The critical coupling of a confined well on the half-line

A particle on the half-line is kept in 0 < x < 1, with ψ(0) = 0 and ∂ψ/∂n = −2ψ at x = 1. It has H = p² − λv, with ħ = 1 and v = (1 − 2x)². Enclose the coupling λ₁ above which it has a negative level.

Bounds are rounded outwards (lower ones down, upper ones up), and β is rounded up. Gaps and percentages come from the rounded numbers as printed.

Writing ψ = xf(x) makes f a radial function in 3 dimensions, with ∇²f = f″ + 2f′/x and weight x². The wall sets f′(1) = −3f(1). Let G invert f ↦ −∇²f; here Gxⁿ = ((n + 5)/3 − xⁿ⁺²)/((n + 2)(n + 3)). Then 1/λ₁ is the top eigenvalue of the positive Birman–Schwinger operator K = Gv. The trace of K is (Gv)(0) = 5/18 − 2/3 + 7/15 = 7/90, so λ₁ ≥ 90/7 > 12.857.

For f > 0 and g = Kf, −∇²g = vf, so Barta's inequality and the Rayleigh quotient of g give inf f/g ≤ λ₁ ≤ ∫vfg/∫vg². Integrals use ∫xⁿ = 1/(n + 3) with the weight.

With f = 1, vf = 1 − 4x + 4x² and g = (1/90)h, where h = 7 − 15x² + 30x³ − 18x⁴.
  (7 − 15x² + 30x³ − 18x⁴)(f/g − 64/5) = 2/5 + 192x² − 384x³ + 1152x⁴/5 = 192x²(x − 1)² + 192x⁴/5 + 2/5 ≥ 0
  ∫vfh = 7/3 − 7 + 13/5 + 15 − 198/7 + 24 − 8 = 68/105
  ∫vh² = 49/3 − 49 − 14/5 + 210 − 2547/7 + 111 + 548 − 1044 + 10404/11 − 468 + 1296/13 = 47848/15015
So λ₁ ≥ 64/5 = 12.8 and λ₁ ≤ 90·(68/105)/(47848/15015) = 109395/5981 < 18.291.

By the trace, K's other eigenvalues are at most 7/90 − 5981/109395 ≤ 0.024 = β. This f has ∫vf² = 1/3 − 1 + 4/5 = 2/15, and Temple's inequality for K gives λ₁ ≥ (∫vfg − β∫vf²)/(∫vg² − β∫vfg) = (34/4725 − 0.024·(2/15))/(11962/30405375 − 0.024·(34/4725)) > 18.103.

So 18.103 ≤ λ₁ ≤ 18.291, a gap of 1.0% of λ₁ itself. Numerically (uncertified) λ₁ ≈ 18.2556. On the same scale the lower bounds 12.857, 12.800 and 18.103 miss it by 30%, 30% and 0.84%, and the upper by 0.19%.